Handy–Bessis bounds for a superconducting island with Josephson energy −12 sin 2φ − 5 cos 3φ

A superconducting island has H = 4n² + V in units of its charging energy e²/2C, with V = −12 sin 2φ − 5 cos 3φ. The phase φ has period 2π, and n = −i d/dφ counts Cooper pairs, with no cut-off. V has a local minimum of −16.2 at φ ≈ −2.23; a local minimum of −10.5 at φ ≈ 0.456; a local maximum of 10.5 at φ ≈ 2.69; a local maximum of 16.2 at φ ≈ −0.911. Bound the lowest level, E₀.

Bounds, including derived ones, are rounded outwards (lower ones down, upper ones up). Widths come from the printed numbers.

The lowest state has no node, so cₜ = ∫ψ cos tφ dφ and sₜ = ∫ψ sin tφ dφ are the moments of a positive measure. For a test function h, (H − E)h = R with
  R = −4h″ + (−12 sin 2φ − 5 cos 3φ − E)h.
At E = E₀, ∫Rψ dφ = 0. Taking h = cos tφ and sin tφ gives
  −2.5cₜ₊₃ + [4t² − E]cₜ − 2.5cₜ₋₃ − 6sₜ₊₂ + 6sₜ₋₂ = 0
  6cₜ₊₂ − 6cₜ₋₂ − 2.5sₜ₊₃ + [4t² − E]sₜ − 2.5sₜ₋₃ = 0
With c₀ = 1, in terms of E, c₁, s₁, c₂, s₂ and s₃,
  c₃ = −0.2E − 2.4s₂
  s₄ = −0.48E − 2.4c₁ + 1.6s₁ − 0.4Es₁ − 4.76s₂
  c₄ = 1.6c₁ − 0.4Ec₁ − 2.4s₁ − c₂ − 2.4s₃
  s₅ = −2.4 + 3.84c₁ − 0.96Ec₁ − 4.76s₁ − 2.4c₂ + 6.4s₂ − 0.4Es₂ − 5.76s₃
  c₅ = 1.152E + 4.76c₁ − 3.84s₁ + 0.96Es₁ + 6.4c₂ − 0.4Ec₂ + 11.424s₂

Their Toeplitz matrix must be positive. Where that fails, some h has R > 0, which the integral above forbids at E₀. At E = −9,
  h = 21.4 + 10 cos φ + 10 sin φ + 10 sin 2φ + cos 3φ
  h″ = −10 cos φ − 10 sin φ − 40 sin 2φ − 9 cos 3φ
  R = 130.1 + 70 cos φ + 101 sin φ − 25 cos 2φ + 18.2 sin 2φ − 2 cos 3φ − 60 sin 3φ + 35 cos 4φ − 25 sin 4φ − 31 sin 5φ − 2.5 cos 6φ
R is positive, with minimum 2.2 at φ ≈ −2.21. As h > 0 too, the local energy E + R/h exceeds E, and E₀ > −9 (Barta).
The table has the best bounds found as more moments are used, each with an exactly checked h. Diagonalization guides the search for E. The interval's width is relative to the first excitation energy, E₁ − E₀ ≈ 2.32.

moments up to | matrix size | E₀ | width | seconds
harmonic 4 | 5 | [−14.7, 11.3] | 11 | 0.04
harmonic 6 | 7 | [−7.7, −0.6] | 3.1 | 0.04
harmonic 8 | 9 | [−5.5, −4.0] | 0.65 | 0.06
harmonic 10 | 11 | [−4.93, −4.81] | 0.052 | 0.09
harmonic 12 | 13 | [−4.8730, −4.8659] | 0.0031 | 0.1
harmonic 14 | 15 | [−4.86957, −4.86926] | 1.3×10⁻⁴ | 0.2
harmonic 16 | 17 | [−4.8694231, −4.8694132] | 4.3×10⁻⁶ | 0.3
harmonic 20 | 21 | [−4.86941811, −4.86941810] | 4.3×10⁻⁹ | 0.5

Perturbation theory about the free island multiplies its lowest state by 1 + h₁ + h₂ + …, with
  h₁ = (27 sin 2φ + 5 cos 3φ)/36
  h₂ = (−35100 sin φ − 3645 cos 4φ + 1404 sin 5φ + 125 cos 6φ)/51840
Its energy term vanishes at orders 3 and 5. Its partial sums, of the terms as rounded, compare with the best bounds on E₀ as follows.

order | energy term | sum | (sum − nearer bound)/(E₁ − E₀)
0 and 1 | 0 | 0 | 2.1
2 | −349/72 ≈ −4.8472 | −4.8472 | 0.0096
4 | ≈ 0.2979 | −4.5493 | 0.14
6 | ≈ −1.4726 | −6.0219 | −0.50

Let E* be the lowest level for V = −12 sin 2φ − 2.5 cos 3φ. With test functions h,
  R = −4h″ + (−12 sin 2φ − 2.5 cos 3φ − E)h
  −1.25cₜ₊₃ + [4t² − E]cₜ − 1.25cₜ₋₃ − 6sₜ₊₂ + 6sₜ₋₂ = 0
  6cₜ₊₂ − 6cₜ₋₂ − 1.25sₜ₊₃ + [4t² − E]sₜ − 1.25sₜ₋₃ = 0
  c₃ = −0.4E − 4.8s₂
  s₄ = −1.92E − 4.8c₁ + 3.2s₁ − 0.8Es₁ − 22.04s₂
  c₄ = 3.2c₁ − 0.8Ec₁ − 4.8s₁ − c₂ − 4.8s₃
At E = −8,
  h = 80 + 30 cos φ + 30 sin φ + 40 sin 2φ + cos 3φ
  h″ = −30 cos φ − 30 sin φ − 160 sin 2φ − 9 cos 3φ
  R = 398.75 + 180 cos φ + 236 sin φ − 37.5 cos 2φ + 37.5 sin 2φ + 24 cos 3φ − 180 sin 3φ + 202.5 cos 4φ − 37.5 sin 4φ − 56 sin 5φ − 1.25 cos 6φ
R is positive, with minimum 25 at φ ≈ −2.25. Also h > 0, so E* > −8.
Moments up to harmonic 20 put E* in [−4.12044359, −4.12044358], and E* − E₀ in [0.74897451, 0.74897453].